First hole band in a continuum model of twisted bilayer MoTe₂ at 1.5°

Take a moiré period of 13.4 nm and a mass of 0.6 mₑ, rounded so that a wave p = (h, j), in reciprocal vectors 60° apart, costs 19|p|² = 19(h² + hj + j²) meV. Summing over g = (1, 0), (−1, 1), (0, −1), and with illustrative couplings, one valley's holes see −30 Σ cos(g·r + 90°) in layer 1 and −30 Σ cos(g·r − 90°) in layer 2. Tunnelling out of layer 2 multiplies by −13 Σ exp(iq·r), over q = (−1/3, −1/3), (2/3, −1/3), (−1/3, 2/3). Bloch vector k has p = k + G + K in layer 1 and k + G − K in layer 2, with K = (1/3, 1/3). G is any reciprocal vector. With bands E₁(k) ≤ E₂(k) ≤ …, bound the first one's width W and the gap Δ = min E₂ − max E₁, and test whether the band is topological.

Bounds not marked as approximate are rounded outwards (lower ones down, upper ones up), scaled squared distances up and margins down. Percentages and bounds on W and Δ come from the printed numbers.

The potential is at least −78 and the tunnelling at most 39 in norm, so H ≥ 19|p|² − 117. Using that on the waves beyond a cutoff, in the Schur complement, gives a lower matrix to set against Ritz's. At Γ and ±K, combine each wave with its turns by 120°, which takes (1, 0) to (−1, 1), and by 240°, weighted by 1, ωᵐ and ω²ᵐ, with ω = exp(2πi/3). H conserves this rotation index m, and the waves with |p|² ≤ 1/3 give these small matrices:

k | m | layer: diagonal entry | size of coupling | lowest level ≤ | with more waves
Γ | 0 | 1: 19/3 − 30 cos 90° = 19/3; 2: 19/3 − 30 cos 90° = 19/3 | 26 | −19.666 | [−26.701, −26.700]
Γ | 1 | 1: 19/3 − 30 cos 210° ≈ 32.3141; 2: 19/3 − 30 cos 210° ≈ 32.3141 | 13 | 19.315 | [−20.724, −20.723]
Γ | 2 | 1: 19/3 − 30 cos 330° ≈ −19.647; 2: 19/3 − 30 cos 330° ≈ −19.647 | 13 | −32.647 | [−44.310, −44.309]
K | 0 | 1: 19/3 − 30 cos 90° = 19/3; 2: 0 | 13√3 | −19.571 | [−43.679, −43.678]
K | 1 | 1: 19/3 − 30 cos 330° ≈ −19.647 | – | −19.647 | [−43.407, −43.406]
K | 2 | 1: 19/3 − 30 cos 210° ≈ 32.3141 | – | 32.315 | [−19.362, −19.361]

Inversion with the layers swapped gives −K the levels of K, with the same m. In the whole zone |k| ≤ 1/√3, and one lower matrix serves for all levels below −41 if the omitted waves lie higher:

waves | omitted waves at least | upper − lower for E₁ and E₂ at the corners
24 | 19(√(13/3) − 1/√3)² − 117 ≈ −74 | no bound
42 | 19(√(19/3) − 1/√3)² − 117 ≈ −46 | no bound
72 | 19(√(31/3) − 1/√3)² − 117 ≈ 15 | up to about 0.18
108 | 19(√(49/3) − 1/√3)² − 117 ≈ 111 | up to about 0.0026
180 | 19(√(76/3) − 1/√3)² − 117 ≈ 260 | up to about 4.4×10⁻⁶

The symmetry k → −k, the rotations and a mirror with complex conjugation leave 1/12 of the zone, a triangle with corners Γ = (0, 0), M = (1/2, 0) and K = (1/3, 1/3). Cut it into cells, and let μ ≤ E₁ be the lower matrix's least eigenvalue. For any point c, μ − 19|k − c|² is concave in k, so its least value at the corners bounds the whole cell. With rounded entries, four triangles give E₁ ≥ −44.540:

corners | μ there | c | 19 × squared distance to c | least difference
Γ, (1/4, 0), (1/12, 1/12) | −44.310, −44.162, −44.261 | (0.11, 0) | 0.230, 0.373, 0.104 | −44.540
(1/12, 1/12), (1/4, 0), (1/6, 1/6) | −44.261, −44.162, −44.110 | (0.15, 0.07) | 0.071, 0.151, 0.214 | −44.332
(1/6, 1/6), M, K | −44.110, −43.886, −43.679 | (0.31, 0.14) | 0.332, 0.553, 0.807 | −44.486
(1/4, 0), M, (1/6, 1/6) | −44.162, −43.886, −44.110 | (0.31, 0.07) | 0.242, 0.527, 0.305 | −44.415

From above, freeze each cell's lowest state at its centre. Its energy is convex in k, so the corners prove E₁ ≤ −43.116, as the two worst cells each keep the better bound that the same test gave on a larger cell, from which they were cut:

corners | frozen state's energy there | bound kept from a larger cell
Γ, (1/4, 0), (1/6, 1/6) | −43.810, −44.006, −43.841 | –
(1/6, 1/6), (1/3, 1/12), K | −43.817, −43.820, −43.050 | −43.116 on (1/6, 1/6), M, K
(1/4, 0), M, (1/6, 1/6) | −44.000, −43.250, −43.829 | –
(1/3, 1/12), M, K | −43.777, −43.606, −43.111 | −43.116 on (1/6, 1/6), M, K

E₂ is bounded from below like E₁, after adding to the lower matrix a large multiple of the projector on the centre's lowest state, which has rank one. Conversely, E₁ ≤ −44.30962 at Γ, E₁ ≥ −43.67830 at K and E₂ ≤ −43.40601 at K, so Δ ≤ 0.27229 and W ≥ 0.63132. The slack is the distance to that, as a share of it. Now bisect the worst cell repeatedly, each half keeping its parent's bound if that is better. Here the corner values and distances aren't rounded.

triangles, at most | min E₁ ≥ | max E₁ ≤ | min E₂ ≥ | W ≤ | slack | time
4 | −44.537 | −43.116 | −43.758 | 1.421 | 125% | 0.7 s
16 | −44.314 | −43.645 | −43.422 | 0.669 | 6.0% | 3.0 s
64 | −44.30963 | −43.67829 | −43.40602 | 0.63134 | 0.0032% | 13 s

So 0.63132 ≤ W ≤ 0.63134 and 0.27227 ≤ Δ ≤ 0.27229 meV. The band is isolated, with Δ/W ≥ 0.43, and has m = 2, 0 and 0 at Γ, K and −K. Up to sign, their sum is the Chern number modulo 3, so it isn't zero.

As the bias (half of which is added to layer 1, and half taken from the last layer) varies from its 0 meV, these are the lowest state's m and the least margin by which it lies below the next:

bias | Γ | K | −K
0 | 2, by 1.8 | 0, by 0.27 | 0, by 0.27
5 | 2, by 5.2 | 0, by 5.0 | 1, by 4.4
15 | 2, by 14 | 0, by 14 | 1, by 13
40 | 2, by 26 | 0, by 29 | 1, by 25
80 | 2, by 29 | 0, by 30 | 1, by 28

So bands 1 and 2 touch at −K between 0 and 5.